Stability against breakup of charges (+2, +1, −1, −1, −2) of masses (1.5, 1.5, 1, 1, 1) in a plane

Five point charges move in a continuous plane, with H = Σ pᵢ²/2mᵢ + Σᵢ<ⱼ qᵢqⱼ/rᵢⱼ and ħ = 1. Particles 1 to 5 have charges +2, +1, −1, −1, −2 and masses 1.5, 1.5, 1, 1, 1. E is the bottom of the spectrum, at zero total momentum, with identical particles symmetric in space. Labels such as 13 name groups of particles. Is there a bound state, and by how much?

All bounds are rounded outwards (lower ones down, upper ones up). Percentages come from the printed numbers and, except the first trial function's, are rounded down.

By the HVZ theorem the continuum starts at the lowest breakup into two fragments. A trial energy proves binding only against lower bounds on those. A fragment with no attraction counts as 0, and a pair with attraction −g/r and ν = 1/mᵢ + 1/mⱼ has −2g²/ν. Triples are bounded below by a verified local energy (Barta) or by their pairs, and quadruples by a splitting into triples. Upper bounds come from Gaussians or from their own breakups. Rounded outwards:
13, 14: g = 2, ν = 5/3, energy −4.8
15: g = 4, ν = 5/3, energy −19.2
23, 24: g = 1, ν = 5/3, energy −1.2
25: g = 2, ν = 5/3, energy −4.8
123, 124: [−4.8073, −4.8000], not shown to be below its pair 13
125: [−19.2909, −19.2016], at least 0.0083% below its pair 15
134: [−7.1999, −7.1738], at least 49% below its pair 13
135, 145: [−19.2501, −19.2000], not shown to be below its pair 15
234: [−1.3510, −1.3397], at least 11% below its pair 23
235, 245: [−4.8072, −4.8000], not shown to be below its pair 25
1234: [−7.7523, −7.2444]
1235, 1245: [−21.2716, −20.4838]
1345: [−19.2813, −19.2000]
2345: [−4.8075, −4.8000]

The breakups, up to symmetry, are:
fragments | their charges | energy
234 + 15 | −1, 0 | [−20.5510, −20.5397]
1235 + 4 | 0, −1 | [−21.2716, −20.4838]
135 + 24 | −1, 0 | [−20.4501, −20.4000]
125 + 34 | +1, −2 | [−19.2909, −19.2016]
1345 + 2 | −2, +1 | [−19.2813, −19.2000]
134 + 25 | 0, −1 | [−11.9999, −11.9738]
235 + 14 | −2, +1 | [−9.6072, −9.6000]
1234 + 5 | +1, −2 | [−7.7523, −7.2444]
123 + 45 | +2, −3 | [−4.8073, −4.8000]
2345 + 1 | −3, +2 | [−4.8075, −4.8000]
345 + 12 | −4, +3 | 0
The threshold is in [−21.2716, −20.5397].

A first trial function is exp(−Σ aᵢⱼrᵢⱼ²), with a₁₃ = a₁₄ = 0.015, a₁₅ = 9.0, a₂₃ = a₂₄ = 0.23, a₂₅ = 0.015 and the rest zero. Its kinetic energy is Σaν ≈ (2 × 0.015 × 5/3 + 9.0 × 5/3 + 2 × 0.23 × 5/3 + 0.015 × 5/3) ≈ 15.84. Each ⟨1/r⟩ is √(2π/Ω), where Ω is the pair's resistance in a network of conductances aᵢⱼ: Ω₁₂ = 23.18, Ω₁₃ = Ω₁₄ = 24.51, Ω₁₅ = 0.1110, Ω₂₃ = Ω₂₄ = 4.169, Ω₂₅ = 23.22, Ω₃₄ = 8.163, Ω₃₅ = Ω₄₅ = 24.55. The potential energy is 2 × 0.5206 − 4 × 0.5063 − 4 × 7.524 − 2 × 1.228 − 2 × 0.5202 + 0.8773 + 4 × 0.5059 ≈ −31.68. The total, about −15.84, is 26% short of −21.2716.

Sums of such Gaussians, symmetrized and with every aᵢⱼ locally optimized as a random search adds terms, under a growing cap on their widths, give in ball arithmetic the upper bounds U. Margins are relative, and rounded down.
Gaussians | U | margin below −21.2716 | below −20.5397 (no proof) | seconds
1 | −16.10 | −24.4% | −21.7% | 0.08
4 | −20.14 | −5.32% | −1.95% | 0.4
12 | −20.47 | −3.77% | −0.340% | 1.2
35 | −20.6345 | −3.00% | 0.461% | 2.2
100 | −20.6941 | −2.72% | 0.751% | 5.7
300 | −20.7067 | −2.66% | 0.813% | 30

The best U is 0.17 below the fragments' own upper bound, but two upper bounds prove nothing. Binding stays unproved until 1235 + 4 can be shown to lie above −20.7067. A separate splitting of H into triples gives E ≥ −22.802, so the binding energy is at most 2.27.

In the last trial state (⟨1/r⟩ is rounded so as to raise the energy, and ⟨r⟩ is uncertified):
pairs | qᵢqⱼ | ⟨1/r⟩ | ⟨r⟩ | ⟨r⟩ of the pair alone
12 | +2 | 1.4765 | 1.23 | –
13, 14 | −2 | 1.3605 | 1.54 | 0.417
15 | −4 | 9.3771 | 0.216 | 0.208
23, 24 | −1 | 1.8143 | 1.22 | 0.833
25 | −2 | 1.7055 | 1.22 | 0.417
34 | +1 | 0.84038 | 1.86 | –
35, 45 | +2 | 1.1960 | 1.55 | –